The ground-state spin of Fe₇ as a 7-site fragment of the face-centred cubic lattice

All 7 sites are Fe³⁺ (s = 5/2). H = Σ J Sᵢ·Sⱼ over 12 bonds (model values, cm⁻¹):
J = 60 on 2–7, 3–5, 3–7, 4–6, 4–7, 5–7, 6–7
J = 10 on 1–2, 2–3, 2–4, 2–5, 2–6
Without diagonalizing, which total spin from 1/2 to 35/2 has the least energy E(S)? M is the total Sᶻ.

Bounds are rounded outwards (lower ones down, upper ones up). Differences and the percentage come from the printed bounds.

Lieb–Mattis fails on the loop 2–3–5–2, with its 3 antiferromagnetic bonds. A best collinear state turns 2, 3, 4 down and frustrates 2–3, 2–4, 5–7, 6–7, for an energy −2937.5 + 2×875 = −1187.5 and |M| = 5/2.

S(A) sums the spins on the sites A, and a ⊗ b → c gives the sizes of two spins and of their sum. In a coupled state Sᵢ acts as gᵢS(A) (projection theorem), with g = 1 at first. Joining A to B adds the energy K times the product S(A)·S(B), where K = Σ J gᵢgⱼ over the bonds between them:
  Align S(1,7) to 5: g = 1/2.
  S₄ with S₆, 5/2 ⊗ 5/2 → 2: product (6 − 8.75 − 8.75)/2 = −5.75, K = 60, energy −345; g scales by 1/2 and 1/2.
  S₃ with S₅, 5/2 ⊗ 5/2 → 2: product (6 − 8.75 − 8.75)/2 = −5.75, K = 60, energy −345; g scales by 1/2 and 1/2.
  S₂ with S(3,5), 5/2 ⊗ 2 → 9/2: product (24.75 − 8.75 − 6)/2 = 5, K = 2×10×(1/2) = 10, energy 50; g scales by (8.75 + 5)/24.75 = 5/9 and 4/9.
  S(2,3,5) with S(4,6), 9/2 ⊗ 2 → 13/2: product (48.75 − 24.75 − 6)/2 = 9, K = 2×10×(1/2)×(5/9) = 50/9, energy 50; g scales by (24.75 + 9)/48.75 = 9/13 and 4/13.
  S(1,7) with S(2…6), 5 ⊗ 13/2 → 3/2: product (3.75 − 30 − 48.75)/2 = −37.5, K = 10×(5/13)×(1/2) + 60×(5/13)×(1/2) + 4×60×(2/13)×(1/2) = 415/13, energy −31125/26.
So min E ≤ −2×345 + 2×50 − 31125/26 = −46465/26, with S = 3/2. A matrix-product state certifies E(3/2) ≤ −1788.9. Any sector with a lower bound above that is out.

Split H − 105M into solvable pieces, whose minima add up to a lower bound. M′ is a piece's own M:
  10 S₁·S₂ − 45M′ is least at 5/2 ⊗ 5/2 → 4: 10×1.25 − 45×4 = −167.5
  40 S₂·S₇ is least at 5/2 ⊗ 5/2 → 0: 40×(−8.75) = −350
  25 S(3,5,7)² − 75M′ is least at spin 1/2: 25×0.75 − 75×(1/2) = −18.75; likewise S(4,6,7)²
  5 S(2,3,5,7)² − 30M′ is least at spin 2: 5×6 − 30×2 = −30; likewise S(2,4,6,7)²
Bonds in several pieces get their full J: 40 + 2×10 = 60 on 2–7; 50 + 10 = 60 on 3–5, 3–7 (and bonds equivalent by symmetry). The pieces' fields total 45 on 1; 45 + 2×30 = 105 on 2; 75 + 30 = 105 on 3, 4, 5, 6; 2×75 + 2×30 = 210 on 7. The field missing or in excess on single spins costs at most 60×(5/2) + 105×(5/2) = 412.5. Subtract the squares' s(s+1) terms, 1662.5. The sum is −167.5 − 350 − 2×18.75 − 2×30 − 412.5 − 1662.5 = −2690, so at M = S, E(S) ≥ −2690 + 105S. That reaches −1788.9 at S ≈ 8.58, and excludes S ≥ 19/2.

A moment bound minimizes ⟨H⟩ requiring only ⟨O†O⟩ ≥ 0 for spin polynomials O of a given degree (at degree 3, scalars and vectors on connected sites), and that S² acts as S(S+1) in the moments used. Optimality adds two facts about a sector's lowest state: ⟨[H, Sᵢ·Sⱼ×Sₖ]⟩ = 0, and ⟨[O, [H, O]]⟩ ≥ 0 for O = Σ c Sᵢ·Sⱼ. Certified bounds on E(S) (costs are for S = 3/2), with a dash where one wasn't run:
S | multiplets | degree 1 (8 moments, <0.1 s) ≥ | degree 2 (65, <0.1 s) ≥ | + optimality (65, 0.1 s) ≥ | + degree 3 (259, 0.6 s) ≥ | trial ≤
1/2 | 1050 | −2008.8 | −1800.4 | −1800.2 | −1800.2 | −1784.9
3/2 | 1974 | −2027.1 | −1795.1 | −1794.3 | −1793.5 | −1788.9
5/2 | 2666 | −2017.4 | −1782.9 | −1781.1 | −1779.5 | −1776.7
7/2 | 3060 | −2000.9 | −1764.8 | – | – | –
9/2 | 3150 | −1979.4 | −1739.6 | – | – | –
11/2 | 2975 | −1952.7 | −1706.9 | – | – | –
13/2 | 2604 | −1920.5 | −1666.3 | – | – | –
15/2 | 2121 | −1882.5 | −1616.7 | – | – | –
17/2 | 1610 | −1838.4 | −1545.6 | – | – | –
At S = 1/2 the degree 3 minimization didn't converge, so the previous column's bound is repeated.
The spins not listed are already excluded.

Degree 1 removes none; degree 2 removes S = 5/2 to 17/2; optimality removes none; degree 3 removes none. E(3/2) is enclosed to 4.6 cm⁻¹ (0.26% of 1788.9). The bounds don't decide between S = 1/2 and 3/2. The trial energy for S = 1/2 is 4 cm⁻¹ above that for 3/2, and E(1/2) is enclosed to 15.3. The collinear 5/2 is ruled out.

Uncertified mean ⟨Sᶻᵢ⟩ at M = S = 3/2 in the last relaxation (trial state in brackets): −0.54 (−1.48) on {1}, 1.19 (1.61) on {2}, 0.50 (0.72) on {3,4,5,6}, −1.13 (−1.50) on {7}. Over all sites they add up to M, apart from rounding.